The critical coupling of a well with an algebraic tail in four dimensions

(a) A particle in four dimensions has H = p² − λv, with ħ = 1, v = y²(1 + y/2) and y = 1/(1 + r²). Enclose the coupling λ₁ above which it has a negative level.
(b) Enclose the coupling λ₁ above which it has a negative level with angular momentum ℓ = 2. The rest is as in (a).
(c) Enclose the coupling λ₁ above which it has a negative level with angular momentum ℓ = 3. The rest is as in (a).

Bounds are rounded outwards (lower ones down, upper ones up). Gaps and percentages come from the rounded numbers as printed.

(a) The lowest state f is radial. Here ∇²f = f″ + 3f′/r, with weight r³. Below, f, g, h and both sides of the rule for −∇² carry an unwritten factor y, which gives the zero-energy decay. Let G invert f ↦ −∇²f; here −∇² takes yⁿ to (4n + 4)[(n + 2)yⁿ⁺² − nyⁿ⁺¹]. Then 1/λ₁ is the top eigenvalue of the positive Birman–Schwinger operator K = Gv. The trace of K is ∫rv dr/2 = 5/16, so λ₁ ≥ 16/5 = 3.2.

For f > 0 and g = Kf, −∇²g = vf, so Barta's inequality and the Rayleigh quotient of g give inf f/g ≤ λ₁ ≤ ∫vfg/∫vg². Integrals use ∫yⁿ⁺¹/∫yⁿ = n/(n + 2) with that factor squared and the weight, in units of ∫y².

With f = 1, vf = y² + y³/2 and g = (1/48)h, where h = 7 + y.
  (7 + y)(f/g − 6) = 6 − 6y = 6(1 − y) ≥ 0
  ∫vfh = 7 + 9/4 + 3/20 = 47/5
  ∫vh² = 49 + 77/4 + 12/5 + 1/10 = 283/4
So λ₁ ≥ 6 and λ₁ ≤ 48·(47/5)/(283/4) = 9024/1415 < 6.37739.

With f = 7 + y, vf = 7y² + 9y³/2 + y⁴/2 and g = (1/96)h, where h = 103 + 19y + y².
  (103 + 19y + y²)(f/g − 256/41) = 1184/41 − 928y/41 − 256y²/41 = (1 − y)(1184/41 + 256y/41) ≥ 0
  ∫vfh = 721 + 1193/4 + 216/5 + 14/5 + 1/14 = 29829/28
  ∫vh² = 10609 + 18437/4 + 3786/5 + 643/10 + 20/7 + 3/56 = 898389/56
So λ₁ ≥ 256/41 > 6.24390 and λ₁ ≤ 96·(29829/28)/(898389/56) < 6.37494.

So 6.24390 ≤ λ₁ ≤ 6.37494, a gap of 2.1% of λ₁ itself. Numerically (uncertified) λ₁ ≈ 6.374630. On the same scale the lower bounds 3.20000, 6.00000 and 6.24390 miss it by 50%, 5.9% and 2.1%, and the upper bounds 6.37739 and 6.37494 by 0.043% and 0.0049%.

(b) Writing ψ = r²Yf(r), with Y a spherical harmonic, makes f a radial function in 8 dimensions, with ∇²f = f″ + 7f′/r and weight r⁷. Below, f, g, h and both sides of the rule for −∇² carry an unwritten factor y³, which gives the zero-energy decay. Let G invert f ↦ −∇²f; here −∇² takes yⁿ to (4n + 12)[(n + 4)yⁿ⁺² − nyⁿ⁺¹]. The trace of K is ∫rv dr/6 = 5/48, so λ₁ ≥ 48/5 = 9.6.

Integrals use ∫yⁿ⁺¹/∫yⁿ = (n + 2)/(n + 6) with that factor squared and the weight, in units of ∫y².

With f = 1, vf = y² + y³/2 and g = (1/480)h, where h = 11 + 3y.
  (11 + 3y)(f/g − 240/7) = 720/7 − 720y/7 = (720/7)(1 − y) ≥ 0
  ∫vfh = 11 + 17/4 + 5/12 = 47/3
  ∫vh² = 121 + 253/4 + 35/3 + 3/4 = 590/3
So λ₁ ≥ 240/7 > 34.28 and λ₁ ≤ 480·(47/3)/(590/3) = 2256/59 < 38.24.

With f = 11 + 3y, vf = 11y² + 17y³/2 + 3y⁴/2 and g = (1/240)h, where h = 64 + 27y + 3y².
  (64 + 27y + 3y²)(f/g − 107/3) = 1072/3 − 243y − 107y² = (1 − y)(350 + 107y) + 22/3 ≥ 0
  ∫vfh = 704 + 841/2 + 1195/12 + 11 + 21/44 = 81547/66
  ∫vh² = 4096 + 2752 + 4735/6 + 479/4 + 105/11 + 7/22 = 1025215/132
So λ₁ ≥ 107/3 > 35.66 and λ₁ ≤ 240·(81547/66)/(1025215/132) < 38.18.

So 35.66 ≤ λ₁ ≤ 38.18, a gap of 6.6% of λ₁ itself. Numerically (uncertified) λ₁ ≈ 38.148. On the same scale the lower bounds 9.60, 34.28 and 35.66 miss it by 75%, 10% and 6.5%, and the upper bounds 38.24 and 38.18 by 0.24% and 0.084%.

(c) Writing ψ = r³Yf(r), with Y a spherical harmonic, makes f a radial function in 10 dimensions, with ∇²f = f″ + 9f′/r and weight r⁹. Below, f, g, h and both sides of the rule for −∇² carry an unwritten factor y⁴, which gives the zero-energy decay. Let G invert f ↦ −∇²f; here −∇² takes yⁿ to (4n + 16)[(n + 5)yⁿ⁺² − nyⁿ⁺¹]. The trace of K is ∫rv dr/8 = 5/64, so λ₁ ≥ 64/5 = 12.8.

Integrals use ∫yⁿ⁺¹/∫yⁿ = (n + 3)/(n + 8) with that factor squared and the weight, in units of ∫y².

With f = 1, vf = y² + y³/2 and g = (1/960)h, where h = 13 + 4y.
  (13 + 4y)(f/g − 169/3) = 683/3 − 676y/3 ≥ 0
  ∫vfh = 13 + 21/4 + 6/11 = 827/44
  ∫vh² = 169 + 377/4 + 204/11 + 14/11 = 12455/44
So λ₁ ≥ 169/3 > 56.33 and λ₁ ≤ 960·(827/44)/(12455/44) = 158784/2491 < 63.75.

So 56.33 ≤ λ₁ ≤ 63.75, a gap of 12% of λ₁ itself. Numerically (uncertified) λ₁ ≈ 63.543. On the same scale the lower bounds 12.80 and 56.33 miss it by 80% and 11%, and the upper by 0.33%.